Confining the equilibrium size of ¹B₁ in two electrons on three charges 2/3 (isosceles triangle with apex angle 90°)

Two electrons move in the continuum around fixed point charges: X(1) and X(3) are each a distance R from X(2), at an angle of 90°. In atomic units Ĥ = h₁ + h₂ + 1/r₁₂ + C/R, with h = −∇²/2 − (2/3)/r_X(1) − (2/3)/r_X(2) − (2/3)/r_X(3). Here C/R is the centres' exact repulsion, so C is 2·(4/9)/1 + (4/9)/1.414 ≈ 1.203. The point group is C2v, with X(1) at (0, 0.71, −0.24)R, X(2) at (0, 0, 0.47)R and X(3) at (0, −0.71, −0.24)R. E(R) is the lowest level in ¹B₁ (transforming like x). Where is its minimum, with the shape held fixed?

Bounds are rounded outwards (lower ones down, upper ones up), C is rounded down in the bound for small R, and each chord's constant term comes from its rounded slope. Gaps and the percentage come from the printed numbers, and the gaps are rounded up.

At each size, h is replaced by certified lower bounds on its levels, and 1/r₁₂ by the smaller (Q r₁₂ Q)⁻¹ on a set Q of orbital pairs. That is Bazley's lower bound on E, and it also gives a ρ below the next level. A normalized ψ of K correlated Gaussians gives the upper bound λ, with residual r = (Ĥ − λ)ψ. For a shift c that makes Ĥ + c positive, (Ĥ − E)(Ĥ − ρ)/(Ĥ + c) ≥ 0. This weighted form of Temple's inequality puts E within the gap μ(ρ + c)/(ρ − λ) of λ, for a certified μ ≥ ⟨r|(Ĥ + c)⁻¹|r⟩, rounded up far enough to cover the rounding of λ. An uncertified scan with a small basis locates the well and guides the choice of sizes. At R = 2.4, where ρ = −0.411 and c = 1.909:

K | λ | weighted gap
8 | −0.4216 | 0.00546·1.498/0.0106 ≤ 0.7717
16 | −0.4236 | 0.00112·1.498/0.0126 ≤ 0.1332
32 | −0.4241 | 0.000208·1.498/0.0131 ≤ 0.0238
64 | −0.42420 | 3.66×10⁻⁵·1.498/0.01320 ≤ 0.00416
128 | −0.424212 | 7.41×10⁻⁶·1.498/0.013212 ≤ 0.000841
256 | −0.424214 | 2.34×10⁻⁶·1.498/0.013214 ≤ 0.000266

The well's lowest upper bound is U = −0.424214, at R = 2.4. Other sizes, each with its own c, can do with fewer Gaussians where they lie well above that:

R | Bazley | ρ | K | λ | weighted gap | best lower bound L | seconds
0.6 | 0.3431 | 0.362 | 8 | 0.3491 | 0.00627·3.657/0.0129 ≤ 1.7775 | 0.3431 | 8.8
1.3 | −0.3313 | −0.313 | 8 | −0.3264 | 0.00470·2.422/0.0134 ≤ 0.8496 | −0.3313 | 8.9
2.05 | −0.4222 | −0.405 | 256 | −0.419578 | 2.05×10⁻⁶·1.639/0.014578 ≤ 0.000231 | −0.419809 | 98
2.28 | −0.4260 | −0.410 | 256 | −0.423776 | 2.54×10⁻⁶·1.533/0.013776 ≤ 0.000283 | −0.424059 | 110
2.4 | −0.4267 | −0.411 | 256 | −0.424214 | 2.34×10⁻⁶·1.498/0.013214 ≤ 0.000266 | −0.424480 | 110
2.53 | −0.4264 | −0.411 | 256 | −0.423726 | 2.18×10⁻⁶·1.464/0.012726 ≤ 0.000251 | −0.423977 | 100
2.7 | −0.4241 | −0.421 | 256 | −0.42195 | 2.17×10⁻⁶·1.404/0.00095 ≤ 0.00321 | −0.4241 | 98
2.85 | −0.4217 | −0.419 | 256 | −0.41962 | 2.49×10⁻⁶·1.369/0.00062 ≤ 0.00550 | −0.4217 | 95
4 | −0.3948 | −0.392 | 16 | −0.3922 | 0.00128·1.238/0.0002 ≤ 7.9232 | −0.3948 | 13
8.5 | −0.3367 | −0.338 | 32 | −0.323 | no bound | −0.3367 | 29
18 | −0.3209 | −0.322 | 32 | −0.298 | no bound | −0.3209 | 24

Scaling lengths by R turns R²Ĥ into a kinetic energy plus R times a fixed potential, so R²E is concave and lies above its chords. Between sizes a and b, R²(E − U) is therefore at least its own chord less |U|(R − a)(b − R). Give each size with L > U the reach w = R√((L − U)/|U|), rounded down. By Cauchy–Schwarz, E stays above U between two sizes whose reaches add up to more than the step between them:

R | L − U | w | w + next w, against the step
0.6 | 0.767314 | 0.806 | 1.414 > 0.7
1.3 | 0.092914 | 0.608 | 0.816 > 0.75
2.05 | 0.004405 | 0.208 | 0.2515 > 0.23
2.28 | 0.000155 | 0.0435 | —
2.4 | −0.000266 | no reach | —
2.53 | 0.000237 | 0.0598 | 0.104 ≤ 0.17
2.7 | 0.000114 | 0.0442 | 0.2632 > 0.15
2.85 | 0.002514 | 0.219 | 1.269 > 1.15
4 | 0.029414 | 1.05 | 4.91 > 4.5
8.5 | 0.087514 | 3.86 | 12.74 > 9.5
18 | 0.103314 | 8.88 | —

For small R, uniting the centres and dropping the electrons' repulsion (1s², charge 2) gives E ≥ −4 + 1.2031/R, which is at least 0.01 up to R = 0.3. Its reach there is 0.303, and 1.109 > 0.3 joins it to R = 0.6. Over R ≤ 18, then, E is lowest between R = 2.28 and 2.7 (±8.4%), which proves a local minimum. The chords there, rounded down to R²E ≥ 2.366527 − 2.004805R, 2.518003 − 2.067920R and 2.909533 − 2.222675R, keep E above −0.42460, −0.42458 and −0.42450, so that minimum is in [−0.42460, −0.424214]. Reaching R = 18 from there costs at least 0.103314. The minimum is at least 0.01984 above separated centres with one 1s electron on a charge 2/3 and one 1s electron on another charge 2/3 (−2/9 − 2/9 = −4/9). Bazley's bounds alone first exceed U at R = 2.05 and 2.7, going outwards.